TM gap above band 3 of a hexagonal photonic crystal of round rods, with plane group p3

Light in the plane of an infinite crystal obeys −∇²E = (2πν)² εE, for the field perpendicular to the plane, where ν is 1 over the vacuum wavelength. The cell is spanned by two unit vectors 120° apart. With centres in fractional coordinates, ε = 9 in discs of radius 0.1 centred at (0.1, 0.4), (0.3, 0.9) and (0.6, 0.7); and ε = 2 elsewhere. Bound max ν₃(k) and min ν₄(k) over the Brillouin zone.

Bounds, including that on |k|, are rounded outwards (lower ones down, upper ones up). So are the percentages that bound gap/midgap, which come from the printed bounds on ν.

Wave vectors are listed in the reciprocal basis, so exp(2πi G·r) is periodic for integers G = (h, j), and |G|² = (4/3)[h² + hj + j²]. The discs fill f = 3×π×0.1²/(√3/2) ≈ 0.1088 of the cell. So ε has mean 2.762 and Fourier coefficients 7 × f F S, where F = 2J₁(x)/x at x = 2π|G| × radius, and S is the mean of exp(−2πi G·r) over the centres. These are the first few, with each entry calculated from unrounded values:

G | G² | x | F | S | coefficient
(1, 0) | 4/3 | 0.73 | 0.936 | −0.103 − 0.317i | −0.073 − 0.226i
(1, 1) | 4 | 1.26 | 0.815 | −0.333 − 0.634i | −0.207 − 0.394i
(2, 0) | 16/3 | 1.45 | 0.759 | −0.064 − 0.438i | −0.037 − 0.253i
(1, 2) | 28/3 | 1.92 | 0.605 | 0.873 | 0.402
(2, 1) | 28/3 | 1.92 | 0.605 | −0.333 + 0.392i | −0.154 + 0.181i
(3, 0) | 12 | 2.18 | 0.514 | 0.270 + 0.196i | 0.106 + 0.077i
(2, 2) | 16 | 2.51 | 0.393 | −0.206 | −0.062

Write [g] for a function's matrix in the kept plane waves. Ritz's method, with [ε], gives upper bounds. By Cauchy–Schwarz, multiplication by a positive g is at least the operator that is [1/g]⁻¹ on those waves and 0 on the rest. Apply that to g = c − ε, with a constant c > 9. The omitted waves then decouple and see ε = c. So replacing [ε] by c − [1/g]⁻¹ gives lower bounds, so long as each omitted wave has |k + G|² ≥ cν².

Symmetry and time reversal leave 1/6 of the zone, a triangle with corners Γ = (0, 0), K′ = (2/3, −1/3) and K = (1/3, 1/3). There |k| ≤ 0.667, so c = (least omitted |G| − 0.667)²/0.76², rounded down, serves up to ν = 0.76. Where a coarse search puts the edges:

waves | next G² | c | ν₃ at Γ | ν₄ at M = (1/2, 0) | time
13 | 16/3 | 4.67 | ≤ 0.583, no lower bound | ≤ 0.665, no lower bound | 3 ms
43 | 52/3 | 21.1 | [0.547, 0.562] | [0.6508, 0.6592] | 8 ms
121 | 48 | 67.8 | [0.5575, 0.5597] | [0.65676, 0.65761] | 44 ms
349 | 388/3 | 198 | [0.55902, 0.55942] | [0.65732, 0.65749] | 0.96 s

With 349 waves, the symmetry points and corners have:

k | vacuum ν² | ν₃ | ν₄
Γ | 0, 4/3 (×6) | [0.559, 0.560] | [0.708, 0.710]
M = (1/2, 0) | 1/3 (×2), 1 (×2) | [0.525, 0.526] | [0.657, 0.658]
K′ | 4/9 (×3), 16/9 (×3) | [0.413, 0.415] | [0.714, 0.715]

The quadratic form is convex in k. So on a triangle, the top Ritz value in the centre's three lowest states is greatest at a corner, and bounds ν₃ from above. Five triangles give ν₃ ≤ 0.5947:

corners | its ν there
Γ, (1/3, −1/6), (1/6, 1/6) | 0.5947, 0.5506, 0.5506
(1/6, 1/6), (1/3, −1/6), (1/3, 1/12) | 0.5335, 0.5662, 0.5245
(1/6, 1/6), (1/3, 1/12), K | 0.5190, 0.5258, 0.4203
(1/3, −1/6), (1/2, 0), K | 0.5919, 0.5321, 0.4808
(1/3, −1/6), K′, (1/2, 0) | 0.5211, 0.4225, 0.5561

For ν₄, take the lower-bound form, replace it by its tangent in k at the centre, and add a large penalty, of rank three, on its own three lowest states there. The least eigenvalue is then at most ν₄², and concave in k, so it's least at a corner. Five triangles give ν₄ ≥ 0.6222, as the worst cell keeps the better bound that the same test gave on a larger cell, from which it was cut:

corners | its ν there | bound kept from a larger cell
Γ, (1/3, −1/6), K | 0.6617, 0.6374, 0.6229 | –
(1/3, −1/6), (1/2, −1/4), (1/2, 0) | 0.6884, 0.6981, 0.6254 | –
(1/3, −1/6), (1/2, 0), (1/3, 1/12) | 0.6727, 0.6480, 0.6509 | –
(1/3, 1/12), (1/2, 0), K | 0.6672, 0.6313, 0.6990 | –
(1/2, −1/4), K′, (1/2, 0) | 0.7000, 0.7076, 0.6176 | 0.6222 on (1/3, −1/6), K′, (1/2, 0)

Now bisect the worst cell repeatedly, each half keeping its parent's bound if that is better.

triangles | max ν₃ ≤ | min ν₄ ≥ | gap/midgap ≥ | time
1 + 1 | 0.6445 | 0.5925 | not proved | 0.4 s
5 + 5 | 0.5947 | 0.6222 | 4.5% | 2.4 s
20 + 20 | 0.5597 | 0.6525 | 15.3% | 10 s
80 + 80 | 0.5595 | 0.6573 | 16.0% | 38 s

So 0.5595 < ν < 0.6573 has no TM mode. Conversely ν₃ ≥ 0.55902 at Γ and ν₄ ≤ 0.65749 at M = (1/2, 0), which encloses both edges and limits the ratio to 16.2%. Before rounding, the cutoff's uncertainty in those two levels makes up nearly all of the enclosures' combined width. Those two Ritz states hold 74% and 17% of their electric energy where ε = 9.

TE modes fill this gap: band 3 runs from below 0.447 at K′ to above 0.733 at Γ.

With 151 waves and other sizes:

radius | max ν₃ | min ν₄
0.085 | [0.595, 0.599] | [0.670, 0.672]
0.095 | [0.569, 0.572] | [0.661, 0.663]
0.105 | [0.545, 0.549] | [0.651, 0.653]
0.115 | [0.525, 0.528] | [0.639, 0.641]

Raising ε anywhere lowers every frequency, so 0.599 < ν < 0.639 stays free of TM modes even if each radius errs independently by up to 0.015.